A sum of squares for free fermions on a graph of five sites and six bonds

The c are fermion operators, and n = c†c. There are N particles. Enclose the lowest eigenvalue E₀ of
  (a) H = 2n₂ + n₅ − (3c†₁c₂ + 3c†₁c₃ + 3c†₂c₃ + 3c†₂c₄ + 3c†₃c₄ + 3c†₃c₅ + h.c.); N = 3
  (b) H = 3n₅ − (c†₁c₂ + c†₁c₃ + c†₂c₃ + c†₂c₄ + c†₃c₄ + c†₃c₅ + h.c.); N = 3

Bounds are rounded outwards (lower ones down, upper ones up). Unless stated otherwise, percentages come from the rounded numbers as printed.

(a) The aim is to write the energy as a constant plus squares A†A, whose means cannot be negative. H is unchanged by complex conjugation and the site permutation (1 4). Average the ground state over the group that these generate, and write ≃ between operators that then have equal means. Then H ≃ 2n₂ + n₅ − 12c†₁c₂ − 12c†₁c₃ − 6c†₂c₃ − 6c†₃c₅. Take
  A₁ = c₁ − c₂ + 2c₄ + 2c₅
    A₁†A₁ = n₁ + n₂ + 4n₄ + 4n₅ − (c†₁c₂ − 2c†₁c₄ − 2c†₁c₅ + 2c†₂c₄ + 2c†₂c₅ − 4c†₄c₅ + h.c.) ≃ 5n₁ + n₂ + 4n₅ − 6c†₁c₂ + 4c†₁c₄ + 12c†₁c₅ − 4c†₂c₅
  A₂ = c†₁ + c†₂ + 7c†₃ + 2c†₄ + 8c†₅
    A₂†A₂ = 119 − n₁ − n₂ − 49n₃ − 4n₄ − 64n₅ − (c†₁c₂ + 7c†₁c₃ + 2c†₁c₄ + 8c†₁c₅ + 7c†₂c₃ + 2c†₂c₄ + 8c†₂c₅ + 14c†₃c₄ + 56c†₃c₅ + 16c†₄c₅ + h.c.) ≃ 119 − 5n₁ − n₂ − 49n₃ − 64n₅ − 6c†₁c₂ − 42c†₁c₃ − 4c†₁c₄ − 48c†₁c₅ − 14c†₂c₃ − 16c†₂c₅ − 112c†₃c₅
  A₃ = 9c†₁ + 5c†₂ + 4c†₃ − c†₅
    A₃†A₃ = 123 − 81n₁ − 25n₂ − 16n₃ − n₅ − (45c†₁c₂ + 36c†₁c₃ − 9c†₁c₅ + 20c†₂c₃ − 5c†₂c₅ − 4c†₃c₅ + h.c.) ≃ 123 − 81n₁ − 25n₂ − 16n₃ − n₅ − 90c†₁c₂ − 72c†₁c₃ + 18c†₁c₅ − 40c†₂c₃ + 10c†₂c₅ + 8c†₃c₅
  (Σn − 3) ≃ −3 + 2n₁ + n₂ + n₃ + n₅, whose mean is 0
Let W = A₁†A₁ + A₂†A₂ + 2A₃†A₃ + 81(Σn − 3), and compare it with the energy term by term:
operator | coefficient in W | in 16H
c†₁c₂ | −6 − 6 + 2·(−90) = −192 | −192
c†₁c₃ | −42 + 2·(−72) = −186 | −192
c†₂c₃ | −14 + 2·(−40) = −94 | −96
c†₃c₅ | −112 + 2·8 = −96 | −96
n₂ | 1 − 1 + 2·(−25) + 81 = 31 | 32
n₅ | 4 − 64 + 2·(−1) + 81 = 19 | 16
n₁ | 5 − 5 + 2·(−81) + 81·2 = 0 | 0
c†₁c₄ | 4 − 4 = 0 | 0
c†₁c₅ | 12 − 48 + 2·18 = 0 | 0
c†₂c₅ | −4 − 16 + 2·10 = 0 | 0
n₃ | −49 + 2·(−16) + 81 = 0 | 0
1 | 119 + 2·123 + 81·(−3) = 122 | 0
So 16H ≃ W − 122 + n₂ − 3n₅ − 6c†₁c₃ − 2c†₂c₃. As ⟨W⟩ ≥ 0 and products of n's have means in [0, 1] and the other terms in [−½, ½], E₀ ≥ (−122 − 3 − 3 − 1)/16 = −129/16 = −8.0625.

For an upper bound, take the state (unnormalized; a ket lists its sites' occupations, and its own creation operators stand in the order of those sites):
  3|11100⟩ + 4|11001⟩ − 5|10110⟩ + 4|10101⟩ + 7|10011⟩ − 3|01110⟩ + 4|01011⟩ + 4|00111⟩ on sites 1, 2, 3, 4 and 5, with ⟨c†₁c₂⟩ = ⟨c†₂c₄⟩ = 43/156, ⟨c†₁c₃⟩ = ⟨c†₃c₄⟩ = 7/39, ⟨c†₂c₃⟩ = 8/39, ⟨c†₃c₅⟩ = 59/156, ⟨n₂⟩ = 25/78, ⟨n₅⟩ = 113/156
This gives −12·(43/156) − 12·(7/39) − 6·(8/39) − 6·(59/156) = −233/26 from the hopping and 2·(25/78) + 113/156 = 71/52 from the site terms. So ⟨H⟩ = −395/52 ≤ −7.5961.

Hence −8.0625 ≤ E₀ ≤ −7.5961, a gap of 5.2% of the energy that the trial state gains by hopping (8.962). Numerically (uncertified) E₀ ≈ −7.6097, so the lower bound has 97% of the slack. Of the unrounded lower bound's slack in the ground state, in shares rounded to add up, the squares in turn hold 48%, 2%, under 1%, and the leftover terms 50%.

(b) Average as before. Then H ≃ 3n₅ − 4c†₁c₂ − 4c†₁c₃ − 2c†₂c₃ − 2c†₃c₅. Take
  A₁ = c₁ − 4c₃ + 10c₅
    A₁†A₁ = n₁ + 16n₃ + 100n₅ − (4c†₁c₃ − 10c†₁c₅ + 40c†₃c₅ + h.c.) ≃ n₁ + 16n₃ + 100n₅ − 8c†₁c₃ + 20c†₁c₅ − 80c†₃c₅
  A₂ = 11c†₁ + 6c†₂ + 10c†₃ + 2c†₅
    A₂†A₂ = 261 − 121n₁ − 36n₂ − 100n₃ − 4n₅ − (66c†₁c₂ + 110c†₁c₃ + 22c†₁c₅ + 60c†₂c₃ + 12c†₂c₅ + 20c†₃c₅ + h.c.) ≃ 261 − 121n₁ − 36n₂ − 100n₃ − 4n₅ − 132c†₁c₂ − 220c†₁c₃ − 44c†₁c₅ − 120c†₂c₃ − 24c†₂c₅ − 40c†₃c₅
  A₃ = 4c†₁ + 4c†₂ − c†₅
    A₃†A₃ = 33 − 16n₁ − 16n₂ − n₅ − (16c†₁c₂ − 4c†₁c₅ − 4c†₂c₅ + h.c.) ≃ 33 − 16n₁ − 16n₂ − n₅ − 32c†₁c₂ + 8c†₁c₅ + 8c†₂c₅
  (Σn − 3) ≃ −3 + 2n₁ + n₂ + n₃ + n₅, whose mean is 0
Let W = A₁†A₁ + A₂†A₂ + 3A₃†A₃ + 84(Σn − 3):
operator | in W | in 60H
c†₁c₂ | −132 + 3·(−32) = −228 | −240
c†₁c₃ | −8 − 220 = −228 | −240
c†₂c₃ | −120 | −120
c†₃c₅ | −80 − 40 = −120 | −120
n₅ | 100 − 4 + 3·(−1) + 84 = 177 | 180
n₁ | 1 − 121 + 3·(−16) + 84·2 = 0 | 0
c†₁c₅ | 20 − 44 + 3·8 = 0 | 0
n₃ | 16 − 100 + 84 = 0 | 0
n₂ | −36 + 3·(−16) + 84 = 0 | 0
c†₂c₅ | −24 + 3·8 = 0 | 0
1 | 261 + 3·33 + 84·(−3) = 108 | 0
So 60H ≃ W − 108 + 3n₅ − 12c†₁c₂ − 12c†₁c₃. Thus E₀ ≥ (−108 − 6 − 6)/60 = −2.

For an upper bound, take the state:
  7|11100⟩ + 4|11010⟩ + 2|11001⟩ − 7|10110⟩ + |10101⟩ + 3|10011⟩ − 7|01110⟩ + 2|01011⟩ + |00111⟩ on sites 1, 2, 3, 4 and 5, with ⟨c†₁c₂⟩ = ⟨c†₂c₄⟩ = 55/182, ⟨c†₁c₃⟩ = ⟨c†₃c₄⟩ = 31/182, ⟨c†₂c₃⟩ = −12/91, ⟨c†₃c₅⟩ = 7/26, ⟨n₅⟩ = 19/182
This gives −4·(55/182) − 4·(31/182) − 2·(−12/91) − 2·(7/26) = −197/91 from the hopping and 3·(19/182) = 57/182 from the site terms. So ⟨H⟩ = −337/182 ≤ −1.8516.

Hence −2 ≤ E₀ ≤ −1.8516, a gap of 6.9% of the energy that the trial state gains by hopping (2.165). Numerically E₀ ≈ −1.8573, so the lower bound has 96% of the slack. The squares hold 15%, 1%, 5%, and the leftover terms 79%.